Bounds on ground-state correlations in the t–J model on the chain of edge-sharing hexagons at n = 3/4

Spin-½ electrons move on an infinite one-dimensional lattice with sites A, B, C and D in each cell, and the operators c are projected so that no site is doubly occupied. Each cell's bonds, with the far end's cell offset in brackets, are of two types:
  α (legs): A–B, C–D, B–A(1), D–C(1), with t = 1, J = 1.5
  β (rungs): A–C, with t = 0.5, J = 0.38
Coordination numbers are 3 for A and C, and 2 for B and D.

  H = Σ_bonds [−t T_ij + J(S_i·S_j − (1/4) n_i n_j)],

with T_ij = Σ_σ (c†_iσ c_jσ + h.c.), n_i = n_i↑ + n_i↓ and S_i the spin at i. There are n = 3/4 electrons per site, or 3 per cell, and e is the ground-state energy per site. What can be proved about ⟨n(A0) n(B0)⟩ and ⟨n(A0)⟩ and about other local means, in any ground state averaged over the translations and point symmetries of H? Sites are named by position, so B1 is site B of cell 1.

Bounds and proved ranges are rounded outwards (lower ends down, upper ends up), and a tiny safety margin can shift even round values. Percentages and ratios come from the printed numbers.

Averaging also over spin rotations changes none of the means bounded here. The state's expectation values (moments) have the given density, and obey four more kinds of constraint. Minimizing and maximizing a mean over all symmetric moments that do so is a semidefinite program, whose dual certifies the range.

Positivity: ⟨O†O⟩ ≥ 0 for every O on one bond, and for all linear combinations of the following. Operators are taken from windows: those of radius 0 to 3, counted in bonds, around the sites A0 B0 A1 B1 A2 B2 hold 6, 11, 18 and 22 sites. The largest supplies c_i. That of radius 1 supplies S_i; n_i; c†_i c_j; c_i c_j; ñ_i c_j; S_i c_j; S_i S_j. Here a pair i, j is a bond; ñ_i = n_i − 2/3. Adjoints and all spin components are included. Positivity is also imposed for all O on the sites A0 B0 C0 D0. These involve 735 moments and give e ≥ −1.1014.

Energy: a ground state lies below every trial state. Uncorrelated sites, filled at random, have energy about −0.2243. A Fermi sea with one fixed spin direction on each site (a net spin of 0.12 per site, densities that differ by up to 0.57 on equivalent sites) gives e ≤ −0.7188. Matrix-product states of bond dimension 16, 40 and 100 give e ≤ −1.0038, −1.0213 and −1.0284. So the moments' energy is held below −1.0284.

Stationarity: ⟨[H, O]⟩ = 0 for every number-conserving O. A search among O of low degree gave ten independent equations with no new moments, raising the bound to −1.1002. An example follows. We write S_ij = ½ c†_i σ c_j + h.c. (σ being the Pauli matrices).
O = Σ_σ c†_iσ c_jσ − h.c., with i = B1, j = A1, gives after merging equivalent terms
  −2⟨n(A1)⟩ + 2⟨n(B1)⟩ + 0.5⟨T(B1,C1)⟩ − ⟨T(A1,A2)⟩ + ⟨T(B0,B1)⟩ − 0.25⟨n(A1) T(B1,C1)⟩ + 0.095⟨n(C1) T(A1,B1)⟩ + ⟨S(A1)·S(B1,C1)⟩ − 0.38⟨S(C1)·S(A1,B1)⟩ − 0.375⟨n(A1) T(B1,A2)⟩ + 0.5⟨n(B1) T(A1,A2)⟩ + 1.5⟨S(A1)·S(B1,A2)⟩ − 2⟨S(B1)·S(A1,A2)⟩ + 0.375⟨n(B0) T(A1,B1)⟩ − 0.5⟨n(A1) T(B0,B1)⟩ − 1.5⟨S(B0)·S(A1,B1)⟩ + 2⟨S(A1)·S(B0,B1)⟩ = 0.
Without stationarity, the moments found at the lowest and highest ⟨n(A0) n(B0)⟩ make it 0.04 and 0.04.

Stability: the state is a ground state of H − μN for some chemical potential μ, so ⟨O†[H − μN, O]⟩ ≥ 0. This is imposed for linear combinations of one-site operators from the window of radius 1. Since μ is unknown, they have to conserve N. For Hermitian O it is the sum rule ⟨[O, [H, O]]⟩ ≥ 0:
  O = n(A0) gives 2⟨T(A0,B0)⟩ + 0.5⟨T(A0,C0)⟩ ≥ 0;
  O = Sᶻ(A0) gives 0.5⟨T(A0,B0)⟩ − 2⟨S(A0)·S(B0)⟩ + 0.125⟨T(A0,C0)⟩ − (19/75)⟨S(A0)·S(C0)⟩ ≥ 0.

The table has the proved ranges as constraints are added, and then as some are weakened again.
constraints | ⟨n(A0) n(B0)⟩ | ⟨n(A0)⟩ | seconds
single bonds and energy | 0.499 to 0.751 | 0.512 to 0.983 | <0.1
positivity and energy | 0.499 to 0.604 | 0.615 to 0.879 | 2
+ stationarity | 0.499 to 0.603 | 0.657 to 0.826 | 2
+ stability | 0.499 to 0.603 | 0.657 to 0.826 | 1
all four, with the mean-field ceiling −0.7188 | 0.499 to 0.751 | 0.524 to 0.971 | 1
no energy ceiling | 0.499 to 0.751 | 0.501 to 0.998 | 1
no energy ceiling and no stability | 0.499 to 0.751 | 0.501 to 0.998 | 1
For ⟨n(A0) n(B0)⟩, stationarity narrows the range hardly at all. With no ceiling it is 2.4 times as wide. For ⟨n(A0)⟩, stationarity narrows the range by 36%. With no ceiling it is 2.9 times as wide.

With all constraints, the proved ranges are these, beside uncertified values.
mean | bonds apart | proved range | best trial state | mean field
⟨n(A0)⟩ | 0 | 0.657 to 0.826 | 0.752 | 0.784
⟨n(B0)⟩ | 0 | 0.674 to 0.843 | 0.748 | 0.717
⟨T(A0,B0)⟩ | 1 | 0.280 to 0.473 | 0.422 | 0.317
⟨T(A0,C0)⟩ | 1 | −0.198 to 0.681 | 0.147 | 0.000
⟨T(A0,A1)⟩ | 2 | −0.255 to 0.460 | 0.212 | −0.037
⟨T(B0,B1)⟩ | 2 | −0.252 to 0.519 | 0.234 | 0.037
⟨T(B0,C0)⟩ | 2 | −0.263 to 0.265 | 0.011 | 0.000
⟨S(A0)·S(B0)⟩ | 1 | −0.301 to −0.198 | −0.250 | −0.107
⟨S(A0)·S(C0)⟩ | 1 | −0.356 to 0.156 | −0.034 | −0.142
⟨S(B0)·S(B1)⟩ | 2 | −0.253 to 0.225 | −0.003 | 0.148
⟨S(A0)·S(A1)⟩ | 2 | −0.205 to 0.197 | 0.003 | 0.165
⟨S(B0)·S(C0)⟩ | 2 | −0.247 to 0.158 | 0.012 | 0.017
⟨n(A0) n(B0)⟩ | 1 | 0.499 to 0.603 | 0.523 | 0.573
⟨n(A0) n(C0)⟩ | 1 | 0.316 to 0.725 | 0.562 | 0.567
⟨n(B0) n(C0)⟩ | 2 | 0.499 to 0.663 | 0.561 | 0.500
⟨n(B0) n(B1)⟩ | 2 | 0.329 to 0.738 | 0.534 | 0.593

The sign of the spin correlation is antiferromagnetic for ⟨S(A0)·S(B0)⟩, and left open for ⟨S(A0)·S(C0)⟩, ⟨S(B0)·S(B1)⟩, ⟨S(A0)·S(A1)⟩ and ⟨S(B0)·S(C0)⟩. The ranges exclude the mean-field value of ⟨S(A0)·S(B0)⟩. The energy itself is known to 8.9% of the 0.8041 gained over the uncorrelated sites: −1.1002 ≤ e ≤ −1.0284.